Handy–Bessis bounds for the double well 0.5x¹² + 4x¹⁰ − x⁶ − 0.25x⁴

A particle on the whole line has H = p² + V, with V = 0.5x¹² + 4x¹⁰ − x⁶ − 0.25x⁴ and ħ = 2m = 1. V has local minima of −0.0640 at x ≈ ±0.664; a local maximum of 0 at x = 0. Bound the lowest level, E₀.

Bounds, including derived ones, are rounded outwards (lower ones down, upper ones up). Widths come from the printed numbers.

The lowest state has no node, so μₜ = ∫xᵗψ dx are the moments of a positive measure. For a test function h, (H − E)h = R with
  R = −h″ + (0.5x¹² + 4x¹⁰ − x⁶ − 0.25x⁴ − E)h.
At E = E₀, ∫Rψ dx = 0. Taking h = xᵗ for even t gives
  0.5μₜ₊₁₂ + 4μₜ₊₁₀ − μₜ₊₆ − 0.25μₜ₊₄ − Eμₜ − t(t − 1)μₜ₋₂ = 0
With μ₀ = 1, in terms of E, μ₂, μ₄, μ₆, μ₈ and μ₁₀,
  μ₁₂ = 2E + 0.5μ₄ + 2μ₆ − 8μ₁₀
  μ₁₄ = 4 − 16E + 2Eμ₂ − 4μ₄ − 15.5μ₆ + 2μ₈ + 64μ₁₀
  μ₁₆ = −32 + 128E + 24μ₂ − 16Eμ₂ + 32μ₄ + 2Eμ₄ + 124μ₆ − 15.5μ₈ − 510μ₁₀
  μ₁₈ = 256 − 1020E − 192μ₂ + 128Eμ₂ − 195μ₄ − 16Eμ₄ − 988μ₆ + 2Eμ₆ + 124μ₈ + 4064.5μ₁₀
  μ₂₀ = −2040 + 8129E + 1536μ₂ − 1020Eμ₂ + 1552.25μ₄ + 128Eμ₄ + 7986μ₆ − 16Eμ₆ − 988μ₈ + 2Eμ₈ − 32392μ₁₀

Their Hankel matrix must be positive. For instance,
  μ₈μ₁₂ − μ₁₀² = 2Eμ₈ − μ₁₀² − 8μ₁₀μ₈ + 0.5μ₄μ₈ + 2μ₆μ₈ ≥ 0
  μ₁₀μ₁₄ − μ₁₂² = −4E² + 4μ₁₀ + 16Eμ₁₀ − 2Eμ₄ − 8Eμ₆ + 2Eμ₁₀μ₂ + 4μ₁₀μ₄ + 16.5μ₁₀μ₆ + 2μ₁₀μ₈ − 0.25μ₄² − 2μ₄μ₆ − 4μ₆² ≥ 0
Where that fails, some h has R > 0, which the integral above forbids at E₀. At E = 0.6,
  h = x⁴ − 8x² + 18
  h″ = 12x² − 16
  R = 0.5x¹⁶ − 23x¹² + 71x¹⁰ + 7.75x⁸ − 16x⁶ − 5.1x⁴ − 7.2x² + 5.2
R is positive, with minimum 0.64 at x ≈ ±0.723. As h > 0 too, the local energy E + R/h exceeds E, and E₀ > 0.6 (Barta).
At E = 2.2,
  h = x⁶ − 10x⁴ + 40x² − 37
  h″ = 30x⁴ − 120x² + 80
  R = 0.5x¹⁸ − x¹⁶ − 20x¹⁴ + 140.5x¹² − 138.25x¹⁰ − 37.5x⁸ + 24.8x⁶ + 1.25x⁴ + 32x² + 1.4
R is positive, with minimum 1.4 at x = 0. Here h changes sign at x ≈ ±1.13. Kept only where h < 0, so that hR < 0, the test function is a trial state of energy below E, so E₀ < 2.2.
The table has the best bounds found as more moments are used, each with an exactly checked h. Diagonalization guides the search for E. The interval's width is relative to the first excitation energy, E₁ − E₀ ≈ 4.68.

moments up to | largest parity block | E₀ | width | seconds
x¹² | 4 | ≥ −0.1 | — | 0.02
x¹⁴ | 4 | ≥ −0.1 | — | 0.02
x¹⁶ | 5 | ≥ 0.8 | — | 0.02
x²⁰ | 6 | [1.46, 1.78] | 0.068 | 0.03
x²⁴ | 7 | [1.51, 1.608] | 0.021 | 0.04
x²⁸ | 8 | [1.567, 1.587] | 0.0043 | 0.06
x³² | 9 | [1.5718, 1.5754] | 7.7×10⁻⁴ | 0.07
x⁴⁰ | 11 | [1.57401, 1.574137] | 2.7×10⁻⁵ | 0.1

Any positive factor may multiply both the measure and the test function, which changes the recursion. With moments up to x²⁰, and factors scaled to the diagonalized state's size:

factor | E₀ | width
exp(−0.5x²) | [1.50, 1.87] | 0.079
exp(−x²) | [1.44, 1.87] | 0.092
exp(−3x²) | [1.34, 1.79] | 0.096
exp(−0.5x⁴) | [1.545, 1.77] | 0.048
exp(−x⁴) | [1.50, 1.68] | 0.038
exp(−3x⁴) | ≤ 2.6 | —

With the factor exp(−x⁴),
  R = −h″ + 8x³h′ + (0.5x¹² + 4x¹⁰ − 17x⁶ − 0.25x⁴ + 12x² − E)h
  0.5μₜ₊₁₂ + 4μₜ₊₁₀ − 17μₜ₊₆ − 0.25μₜ₊₄ + 4(2t + 3)μₜ₊₂ − Eμₜ − t(t − 1)μₜ₋₂ = 0
At E = 1.47,
  h = x⁸ − 7x⁶ + 18x⁴ − 14x² + 19
  h′ = 8x⁷ − 42x⁵ + 72x³ − 28x
  h″ = 56x⁶ − 210x⁴ + 216x² − 28
  R = 0.5x²⁰ + 0.5x¹⁸ − 19x¹⁶ + 48x¹⁴ + 72.25x¹² − 152.25x¹⁰ − 187.97x⁸ + 426.79x⁶ − 213.21x⁴ + 32.58x² + 0.07
R is positive, with minimum 0.070 at x = 0. Also h > 0, so E₀ > 1.47.
At E = 1.7,
  h = x⁶ − 2.9x⁴ + 2.5x² − 3.2
  h′ = 6x⁵ − 11.6x³ + 5x
  h″ = 30x⁴ − 34.8x² + 5
  R = 0.5x¹⁸ + 2.55x¹⁶ − 10.35x¹⁴ − 8.6x¹² + 36.25x¹⁰ + 18.225x⁸ − 75.525x⁶ + 45.73x⁴ − 7.85x² + 0.44
R is positive, with minimum 0.031 at x ≈ ±0.346. Here h changes sign at x ≈ ±1.55, so E₀ < 1.7.

moments up to | E₀ with this factor | width | seconds
x¹² | ≥ −5.2 | — | 0.03
x¹⁴ | [−0.5, 3.5] | 0.85 | 0.03
x¹⁶ | [1.13, 3.5] | 0.51 | 0.03
x²⁰ | [1.50, 1.68] | 0.038 | 0.04
x²⁴ | [1.5705, 1.590] | 0.0042 | 0.05
x²⁸ | [1.57364, 1.5763] | 5.7×10⁻⁴ | 0.07
x³² | [1.57393, 1.574142] | 4.5×10⁻⁵ | 0.07
x⁴⁰ | [1.5740915, 1.5740957] | 9.0×10⁻⁷ | 0.1

E₀ is concave in the coefficient of x¹⁰ in V, with slope ⟨x¹⁰⟩. The same method gives E₀ ≥ 1.5524095 at 3.7 and E₀ ≥ 1.5945357 at 4.3. The chords to E₀ ≤ 1.5740957 at 4 put ⟨x¹⁰⟩ in [0.0681, 0.0723], and diagonalization gives 0.0701.

Perturbation theory about the oscillator 36x², whose lowest state is exp(−3x²), multiplies that state by 1 + h₁ + h₂ + …, with
  h₁ = (3314395x² − 6730x⁴ − 29200x⁶ − 77040x⁸ − 82176x¹⁰ − 7680x¹²)/2211840
Its partial sums, of the terms as rounded, compare with the best bounds on E₀ as follows.

order | energy term | sum | (sum − nearer bound)/(E₁ − E₀)
0 and 1 | ≈ 3.003 | 3.003 | 0.31
2 | ≈ −0.728 | 2.275 | 0.15
3 | ≈ −0.331 | 1.944 | 0.079
4 | ≈ −0.218 | 1.726 | 0.032
5 | ≈ 1.632 | 3.358 | 0.38
6 | ≈ −149.625 | −146.267 | −32

Let E* be the lowest level for odd states. With test functions x exp(−x⁴) h,
  R = −h″ + (8x³ − 2x⁻¹)h′ + (0.5x¹² + 4x¹⁰ − 17x⁶ − 0.25x⁴ + 20x² − E)h
  0.5μₜ₊₁₂ + 4μₜ₊₁₀ − 17μₜ₊₆ − 0.25μₜ₊₄ + 4(2t + 5)μₜ₊₂ − Eμₜ − t(t + 1)μₜ₋₂ = 0
  μ₁₂ = 2E − 40μ₂ + 0.5μ₄ + 34μ₆ − 8μ₁₀
  μ₁₄ = 12 − 16E + 320μ₂ + 2Eμ₂ − 76μ₄ − 271.5μ₆ + 34μ₈ + 64μ₁₀
  μ₁₆ = −96 + 128E − 2520μ₂ − 16Eμ₂ + 608μ₄ + 2Eμ₄ + 2068μ₆ − 271.5μ₈ − 478μ₁₀
At E = 6,
  h = x⁸ − 6x⁶ + 13x⁴ − 12x² + 11.8
  h′ = 8x⁷ − 36x⁵ + 52x³ − 24x
  h″ = 56x⁶ − 180x⁴ + 156x² − 24
  R = 0.5x²⁰ + x¹⁸ − 17.5x¹⁶ + 29x¹⁴ + 59.65x¹² − 88.3x¹⁰ − 213.25x⁸ + 442.4x⁶ − 260.95x⁴ + 48x² + 1.2
R is positive, with minimum 0.24 at x ≈ ±0.726. Also h > 0, so E* > 6.
At E = 6.5,
  h = x⁶ − 3x⁴ + 3.2x² − 3.5
  h′ = 6x⁵ − 12x³ + 6.4x
  h″ = 30x⁴ − 36x² + 6.4
  R = 0.5x¹⁸ + 2.5x¹⁶ − 10.4x¹⁴ − 5.95x¹² + 36.75x¹⁰ + 14.35x⁸ − 103.8x⁶ + 93.575x⁴ − 30.8x² + 3.55
R is positive, with minimum 0.13 at x ≈ ±0.542. Here h changes sign at x ≈ ±1.51, so E* < 6.5.
Moments up to x⁴⁰ put E* in [6.252745, 6.2527548], and E* − E₀ in [4.6786493, 4.6786633].